From density inequalities to an energy bound: Ag³⁸⁺

Ag³⁸⁺ (fluorine-like silver) has 9 electrons and a fixed nucleus, with H = Σᵢ(−½∇ᵢ² − 47/rᵢ) + W (continuum, nonrelativistic, atomic units), where W sums 1/rᵢⱼ over 36 pairs. A state with density ρ has kinetic energy T ≥ K∫ρ^(5/3) with K = 2.235 (Lieb–Thirring, with Frank, Hundertmark, Jex and Nam's constant), and ⟨W⟩ ≥ D(ρ) − C∫ρ^(4/3) with C = 1.68 (Lieb–Oxford), where D is the Hartree energy. Use them to bound Ag³⁸⁺'s lowest energy E.

Bounds are rounded outwards (lower ones down, upper ones up). Gaps and percentages come from the printed numbers.

The Hartree–Fock determinant 1s² 2s² 2p⁵ ²P° gives E ≤ −3817. It has T = 3818 against K∫ρ^(5/3) = 2727, and a repulsion 70 below its Hartree energy against the allowance C∫ρ^(4/3) = 145 (ρ spherically averaged). So Lieb–Thirring gives away 1091, or 29% of T, and Lieb–Oxford 75.

Without W, Lieb–Thirring gives E ≥ −1.471 × 47² × 9^(1/3) ≥ −6760, where the exact shells give −47²(2/2 + 7/8) ≥ −4142. To keep W, use D(ρ) ≥ ∫Vρ − D(σ), which drops D(ρ − σ) ≥ 0. Here σ is a sum of Gaussians of charges q and radii a, with the potential V = Σq erf(r/a)/r. Then E ≥ 9μ − D(σ) + ∫min[Kρ^(5/3) − Cρ^(4/3) − (47/r − V + μ)ρ], minimized over ρ at each point. With (q, a) = (0.08, 0.0022), (0.51, 0.01), (2.07, 0.032), (6.34, 0.084) and μ = −190, E ≥ −6431. That is still 2289 below the bare shells.

Instead, apply Lieb–Thirring only to a share ε of T, just to tame the concave term, and keep the rest exact. As f(ρ) = εKρ^(5/3) − Cρ^(4/3) ≥ −C²ρ/(4εK), that costs about εT + 9C²/(4εK) = 3818ε + 2.84/ε, which suggests ε ≈ 0.027. The full bound is best at ε = 0.027, which leaves 9 electrons in h = −0.4865∇² − 47/r + V − C²/(0.108K), a shift of about 11.7. Then (q, a) = (1.34, 0.019), (3.43, 0.078), (4.22, 0.12) gives D(σ) ≤ 388.32 (the unrounded sum of self-energies near 37.7, 60.2, 59.2 and cross terms near 64.6, 52.5, 114) and, per electron, the lower bounds 1s² −1014.99, 2s² −225.50, 2p⁵ −217.66, so E ≥ −3569.28 − 388.32 ≥ −3958.

A better line under f is a tangent to its convex envelope g, taken at the local value of σ: f(ρ) ≥ g(σ) + g′(σ)(ρ − σ). For ε = 0.034, g = f above ρ = (C/(2εK))³ = 1351, where the determinant has about 2.1 electrons. Now h = −0.483∇² − 47/r + V + g′(σ), with (q, a) = (0.26, 0.011), (1.39, 0.025), (7.24, 0.1). The tables give its terms at a few radii (adding V's parts as rounded), and then its filled levels beside the unscreened ones.

r | σ | V | g′(σ)
0.02 | 11000 | 13 + 52 + 81 = 146 | 12.8
0.05 | 1310 | 5 + 28 + 75 = 108 | −9.29
0.1 | 478 | 2.6 + 13.9 + 61.0 = 77.5 | −9.29
0.2 | 23.8 | 1.3 + 6.9 + 36.0 = 44.2 | −9.29

subshell | electrons | −47²/(1.932n²) | determinant's orbital energy | level ≥
1s | 2 | −1143 | −1007 | −1001.93
2s | 2 | −286 | −219 | −223.22
2p | 5 | −286 | −211 | −216.59

With D(σ) ≤ 388.61 (the unrounded sum of self-energies near 2.45, 30.8, 209 and cross terms near 14.9, 21.1, 110) and ∫[σg′(σ) − g(σ)] ≤ 22.85, E ≥ −3533.25 − 388.61 − 22.85 ≥ −3945. Other shares, with σ refitted, give:

ε | constant shift: E ≥ | tangent: E ≥ | gain
0.009 | −4099 | −4099 | none
0.02 | −3967 | −3964 | 3
0.07 | −4072 | −3975 | 97
0.1 | −4194 | −4010 | 184

Evaluating each step in the determinant splits the gap (uncertified):

step | constant, ε = 0.027 | tangent, ε = 0.034
Lieb–Oxford | 75.0 | 75.0
Lieb–Thirring on εT | 29.5 | 37.1
replacing f by a line | 33.6 | 13.4
D(ρ − σ) | 0.2 | 0.1
the rest (orbital relaxation, mesh and rounding) | 2.7 | 2.4

The pointwise, constant and tangent bounds miss the determinant by 68%, 3.7% and 3.4% of its energy. In the last, Lieb–Oxford causes 59% of the gap. The bound −3945 closes 61% of the bare shells' gap. Onsager's smearing, which needs no share of T, gives the best bound, E ≥ −3876. The pointwise, constant and tangent bounds took 0.8, 0.7 and 5 seconds, but the constant one started from the σ of Onsager's bound, which took 3.